Weighted clusters for a compass–Γ-type model on the body-centred cubic lattice, K = −1, Γ = −0.3

Spins 1/2 with Pauli matrices σ = (X, Y, Z) sit on the infinite body-centred cubic lattice. Its 3D cell has one site (A), and A(1,0,0) is A shifted by (1,0,0) cells. Each cell's four bonds are equivalent, with K = −1: x-bonds A–A(1,0,0), A–A(0,0,1); y-bonds A–A(0,1,0), A–A(1,1,1).
H = Σ K σᵞᵢσᵞⱼ + Γ Σ (σᵅᵢσᵝⱼ + σᵝᵢσᵅⱼ) counts each bond once, with Γ = −0.3. Here γ is the bond's own axis, and α and β are the other two. Bound the ground-state energy per site, e.

Bounds are rounded outwards (lower ones down, upper ones up). Unless stated otherwise, gaps and percentages come from the printed numbers.

Let k be the mean of ⟨σᵞσᵞ⟩ over the bonds and g that of ⟨σᵅσᵝ + σᵝσᵅ⟩ over the bonds. Then e = −4k − 1.2 g. A symmetry that permutes the bonds' axes permutes X, Y and Z with them, by a rotation that includes time reversal if the permutation is odd. One bond is diagonal in Bell states, with levels 1, 1, −0.4, −1.6. Term by term, e ≥ −4 × 1.6 = −6.4000.

Any state bounds e from above. These repeat a unit along the given cell vectors, perhaps with commuting or disjoint gates on top, so that interval arithmetic can evaluate them on the infinite lattice.
optimized unit | repeated by | e ≤
one unentangled spin | (1,0,0) (0,1,0) (0,0,1) | −2.3114
one spin with 4 commuting gates exp(−iθSᶻSᶻ), one a bond, in local axes | (1,0,0) (0,1,0) (0,0,1) | −2.4510
one 16-site cluster | (3,1,1) (1,1,3) (0,2,0) | −2.4251
one 16-site cluster joined by four 4-site gates | (3,2,2) (1,0,−2) (0,2,0) | −2.4806

For Anderson's cluster bound, spread one cell's total couplings, −4 for k and −1.2 for g, over the matching terms in a cluster, to make an operator W. Averaged over its symmetry copies, ⟨W⟩ = e in the ground state, so e ≥ λ for its lowest eigenvalue λ. The weights can be tuned, and other terms added with weights that cancel over equivalent places, since neither changes that average. These are five of 38 clusters tried with tuned weights, each the best trade-off of bound and simplicity in its size range, except II, picked as a weaker contrast:
I, a square with one of its 22 neighbours: A, A(1,0,0), A(1,1,0), A(0,1,0), A(0,0,−1)
II, a square with two of its 22 neighbours: A, A(1,0,0), A(1,0,1), A(0,0,1), A(0,−1,0), A(1,1,1)
III, a square with three of its 22 neighbours: A, A(1,0,0), A(1,1,0), A(0,1,0), A(0,0,−1), A(−1,0,−1), A(0,1,−1)
IV, a square with four of its 20 neighbours: A, A(1,0,0), A(0,−1,−1), A(0,−1,0), A(0,0,−1), A(1,−1,0), A(1,0,1), A(−1,−1,−1)
V, a bond with nine of its 14 neighbours: A, A(1,0,0), A(0,0,−1), A(1,1,0), A(0,−1,−1), A(0,−1,0), A(1,1,1), A(1,0,1), A(0,0,1), A(1,−1,0), A(2,1,1)

The table has certified lower bounds on e, with the number of free weights in brackets. The gap is from a row's best bound to the best trial state's energy, relative to that energy's magnitude, 2.4806.
cluster | sites | bonds | equal weights | tuned weights | added pair terms | added four-site terms | gap | seconds
I | 5 | 6 | −3.4412 | −3.4147 (4) | −3.2986 (32) | −3.2702 (89) | 32% | 0.7
II | 6 | 8 | −3.5423 | none free | −3.1955 (5) | none free | 29% | 0.3
III | 7 | 10 | −3.2081 | −3.1183 (8) | −3.0568 (79) | not run | 23% | 10
IV | 8 | 12 | −3.1454 | −3.0688 (2) | −3.0552 (16) | not run | 23% | 0.5
V | 11 | 19 | −3.0733 | −2.8950 (22) | not run | not run | 17% | 12
On V, tuned weights close 30% of the gap from −3.0733.

Number the sites of IV from 1 to 8. Each row's terms share its weight evenly.
for | terms | equal weight | mean in a ground state of that W | tuned weight
k | 1–2, 1–4, 2–3, 3–4 | −4/3 | 0.444 | −1.5
k | 1–5, 1–8, 2–6, 2–7, 3–5, 3–8, 4–6, 4–7 | −8/3 | 0.566 | −2.5
g | 1–2, 1–4, 2–3, 3–4 | −0.4 | 0.646 | −0.8
g | 1–5, 1–8, 2–6, 2–7, 3–5, 3–8, 4–6, 4–7 | −0.8 | 0.981 | −0.4
Equal weights let k be 0.444 on 1–2 but 0.566 on the equivalent 1–5. Tuning gives these two terms the weights −0.38 and −0.31, and both means become 0.513 in a mixture of the tuned W's lowest states. With these rounded weights, interval Cholesky factorization proves W ≥ −3.0690, so e ≥ −3.0690. The table's −3.0688 comes from a separate certificate, with the weights tuned to seven decimals.

That optimum still tells apart operators that the lattice makes equivalent. Added terms equalize the sets (a), (b) and (c) in turn, each the best of up to four tried, using three of the 14 further free weights.
set | added terms | mean just before its turn | weight
(a) | X₁Z₃, X₂Z₄, Z₁X₃, Z₂X₄, Y₁Z₃, Y₂Z₄, Z₁Y₃, Z₂Y₄ | 0.221 | −0.64
(a) | X₅Z₈, X₆Z₇, Z₆X₇, Z₅X₈, Y₅Z₈, Y₆Z₇, Z₆Y₇, Z₅Y₈ | 0.254 | 0.64
(b) | X₁Y₃, X₂Y₄, Y₁X₃, Y₂X₄ | 0.172 | −0.27
(b) | X₅Y₈, X₆Y₇, Y₆X₇, Y₅X₈ | 0.235 | 0.27
(c) | X₁X₃, X₂X₄, Y₁Y₃, Y₂Y₄ | −0.047 | 0.08
(c) | X₆X₇, X₅X₈, Y₆Y₇, Y₅Y₈ | −0.087 | −0.08
The four earlier weights are now −1.77, −2.23, −0.7, −0.5. With this rounding, W ≥ −3.0578, so e ≥ −3.0578, a gain of 0.0112. With unrounded weights, the three steps bring 30%, 51% and 19% of the gain. The table's −3.0552 comes from a separate certificate, with all 16 free weights tuned to seven decimals.

The best lower bound is the table's entry for V with tuned weights, whose certificate isn't printed. So −2.8950 ≤ e ≤ −2.4806, which is 0.1692 to 0.5836 below the unentangled state's −2.3114. Diagonalizing 16 sites with periods (2,2,0) (2,0,2) (0,2,2) gives an uncertified −2.6058.
uncertified mean | optimum of cluster V | best trial state | difference × coefficient in e
k | 0.5088 | 0.4472 | 0.2464
g | 0.7163 | 0.5766 | 0.1676
The last column adds up to 0.4140, which differs from cluster V's gap of 0.4144 owing to rounding.

Retuning cluster IV, without added terms, at other values of Γ gives these bounds, beside its uncertified means:
Γ | e ≥ | k | g
−0.9 | −5.2430 | 0.47 | 0.93
−0.7 | −4.5012 | 0.48 | 0.92
−0.5 | −3.7716 | 0.49 | 0.90
−0.1 | −2.4924 | 0.58 | 0.38
0.1 | −2.4924 | 0.58 | −0.38
0.5 | −3.7716 | 0.49 | −0.90
Used as a trial state at another Γ, the original ground state has energy e + (4g)(Γ + 0.3), which can't be below that row's bound. Since e ≤ −2.4806, Γ = 0.1 gives g ≥ (−2.4924 + 2.4806)/1.6 ≥ −0.008 and Γ = −0.9 gives g ≤ (−5.2430 + 2.4806)/(−2.4) ≤ 1.151.